A bound from hypervirial identities for a quadratic-plus-quartic potential in three dimensions

(a) A particle in three dimensions has H = −∇² + V with V = 9r⁴ + r²/4 (ħ²/2m = 1). E₀ is its lowest energy with angular momentum ℓ = 1. Bound E₀ from below using only the relations between the moments of an eigenstate.
(b) As in (a), with V = 9r⁴ + r².
(c) As in (a), with V = 9r⁴ + 9r².

Bounds are rounded outwards (lower ones down, upper ones up). Gaps and percentages come from the rounded numbers as printed.

(a) Writing ψ = rYf(r), with Y a spherical harmonic, makes f a radial function in 5 dimensions, with ∇²f = f″ + 4f′/r and weight r⁴.

In an eigenstate the commutator of H with rⁿ⁺¹ d/dr averages to zero. Eliminating f′² by the equation of motion leaves E⟨rⁿ⟩ = ⟨rⁿV + rⁿ⁺¹V′/(2n + 2)⟩ − (n(n − 3)(n + 3)/(4(n + 1)))⟨rⁿ⁻²⟩. A combination of these reads E⟨w⟩ = ⟨wU⟩, and if its weight w(r) is positive then E ≥ inf U.

Here
  n = 2: E⟨r²⟩ = ⟨15r⁶ + r⁴/3 + 5/6⟩
The weight w = r² gives wU = 15r⁶ + r⁴/3 + 5/6, and
  r²(U − 25/6) = 15r⁶ + r⁴/3 − 25r²/6 + 5/6 = 15r²(r² − 1/3)² + (245/24)(r² − 2/7)² + r⁴/8 ≥ 0
so E₀ ≥ 25/6 > 4.16.

Add
  n = 4: E⟨r⁴⟩ = ⟨63r⁸/5 + 3r⁶/10 − 7r²/5⟩
  n = 6: E⟨r⁶⟩ = ⟨81r¹⁰/7 + 2r⁸/7 − 81r⁴/14⟩
The weight w = r⁶ − 2r⁴ + 5r²/4 = r²(r² − 1)² + r²/4 gives wU = 81r¹⁰/7 − 872r⁸/35 + 363r⁶/20 − 451r⁴/84 + 14r²/5 + 25/24, and
  r²(4r⁴ − 8r² + 5)(U − 15/2) = 324r¹⁰/7 − 3488r⁸/35 + 213r⁶/5 + 809r⁴/21 − 263r²/10 + 25/6 = (r² − 1/3)²[(324/7)r²(r² − 1)² + (832/35)(r² − 5/4)² + 101r²/70 + 5/14] + 691r⁶/210 + 547r⁴/630 ≥ 0
so E₀ ≥ 15/2 = 7.5.

Upper bound. The mean energy of any trial state is at least E₀. The state f = e^(−ar²/2) has ⟨rⁿ⁺²⟩/⟨rⁿ⟩ = (n + 5)/(2a), and kinetic energy 5a/2. So ⟨H⟩ = 5a/2 + 315/(4a²) + 5/(8a), which has a minimum near a = 4.00, and a = 4 gives E₀ ≤ 10 + 315/64 + 5/32 = 965/64 < 15.08.

So 7.50 ≤ E₀ ≤ 15.08, a gap of 51% of the height above the bottom of the well. Numerically (uncertified) E₀ ≈ 14.946. On the same scale the lower bounds 4.16 and 7.50 miss it by 72% and 50%, and the upper by 0.90%.

(b) Here
  n = 2: E⟨r²⟩ = ⟨15r⁶ + 4r⁴/3 + 5/6⟩
The weight w = r² gives wU = 15r⁶ + 4r⁴/3 + 5/6, and
  r²(U − 13/3) = 15r⁶ + 4r⁴/3 − 13r²/3 + 5/6 = 15r²(r² − 1/3)² + (34/3)(r² − 9/34)² + 2/51 ≥ 0
so E₀ ≥ 13/3 > 4.33.

Add
  n = 4: E⟨r⁴⟩ = ⟨63r⁸/5 + 6r⁶/5 − 7r²/5⟩
  n = 6: E⟨r⁶⟩ = ⟨81r¹⁰/7 + 8r⁸/7 − 81r⁴/14⟩
The weight w = r⁶ − 2r⁴ + 6r²/5 = r²(r² − 1)² + r²/5 gives wU = 81r¹⁰/7 − 842r⁸/35 + 78r⁶/5 − 293r⁴/70 + 14r²/5 + 1, and
  r²(5r⁴ − 10r² + 6)(U − 41/5) = 405r¹⁰/7 − 842r⁸/7 + 37r⁶ + 855r⁴/14 − 176r²/5 + 5 = (r² − 3/10)²[(405/7)r²(r² − 1)² + (211/7)(r² − 4/3)² + 337r²/189 + 124/63] + 643r⁶/540 + 541r⁴/700 ≥ 0
so E₀ ≥ 41/5 = 8.2.

Upper bound. The state f = e^(−ar²/2) has ⟨rⁿ⁺²⟩/⟨rⁿ⟩ = (n + 5)/(2a), and kinetic energy 5a/2. So ⟨H⟩ = 5a/2 + 315/(4a²) + 5/(2a), which has a minimum near a = 4.06, and a = 4 gives E₀ ≤ 10 + 315/64 + 5/8 = 995/64 < 15.55.

So 8.20 ≤ E₀ ≤ 15.55, a gap of 48% of the height above the bottom of the well. Numerically (uncertified) E₀ ≈ 15.420. On the same scale the lower bounds 4.33 and 8.20 miss it by 72% and 47%, and the upper by 0.84%.

(c) Here
  n = 2: E⟨r²⟩ = ⟨15r⁶ + 12r⁴ + 5/6⟩
The weight w = r² gives wU = 15r⁶ + 12r⁴ + 5/6, and
  r²(U − 33/5) = 15r⁶ + 12r⁴ − 33r²/5 + 5/6 = (r² − 1/5)²(15r² + 18) + 17/150 ≥ 0
so E₀ ≥ 33/5 = 6.6.

Add
  n = 4: E⟨r⁴⟩ = ⟨63r⁸/5 + 54r⁶/5 − 7r²/5⟩
  n = 6: E⟨r⁶⟩ = ⟨81r¹⁰/7 + 72r⁸/7 − 81r⁴/14⟩
The weight w = r⁶ − 7r⁴/4 + r² = r²(r² − 1)² + r⁴/4 gives wU = 81r¹⁰/7 − 1647r⁸/140 − 39r⁶/10 + 87r⁴/14 + 49r²/20 + 5/6, and
  r²(4r⁴ − 7r² + 4)(U − 7367/720) = 324r¹⁰/7 − 1647r⁸/35 − 2035r⁶/36 + 486263r⁴/5040 − 5603r²/180 + 10/3 = (r² − 1/4)²[(324/7)r²(r² − 1)² + (2403/35)(r² − 7/8)² + 3133r²/1260 + 737/960] + 11281r⁴/1260 ≥ 0
so E₀ ≥ 7367/720 > 10.23.

Upper bound. The state f = e^(−ar²/2) has ⟨rⁿ⁺²⟩/⟨rⁿ⟩ = (n + 5)/(2a), and kinetic energy 5a/2. So ⟨H⟩ = 5a/2 + 315/(4a²) + 45/(2a), which has a minimum near a = 4.73, and a = 5 gives E₀ ≤ 25/2 + 63/20 + 9/2 = 403/20 = 20.15.

So 10.23 ≤ E₀ ≤ 20.15, a gap of 50% of the height above the bottom of the well. Numerically (uncertified) E₀ ≈ 20.040. On the same scale the lower bounds 6.60 and 10.23 miss it by 67% and 49%, and the upper by 0.55%.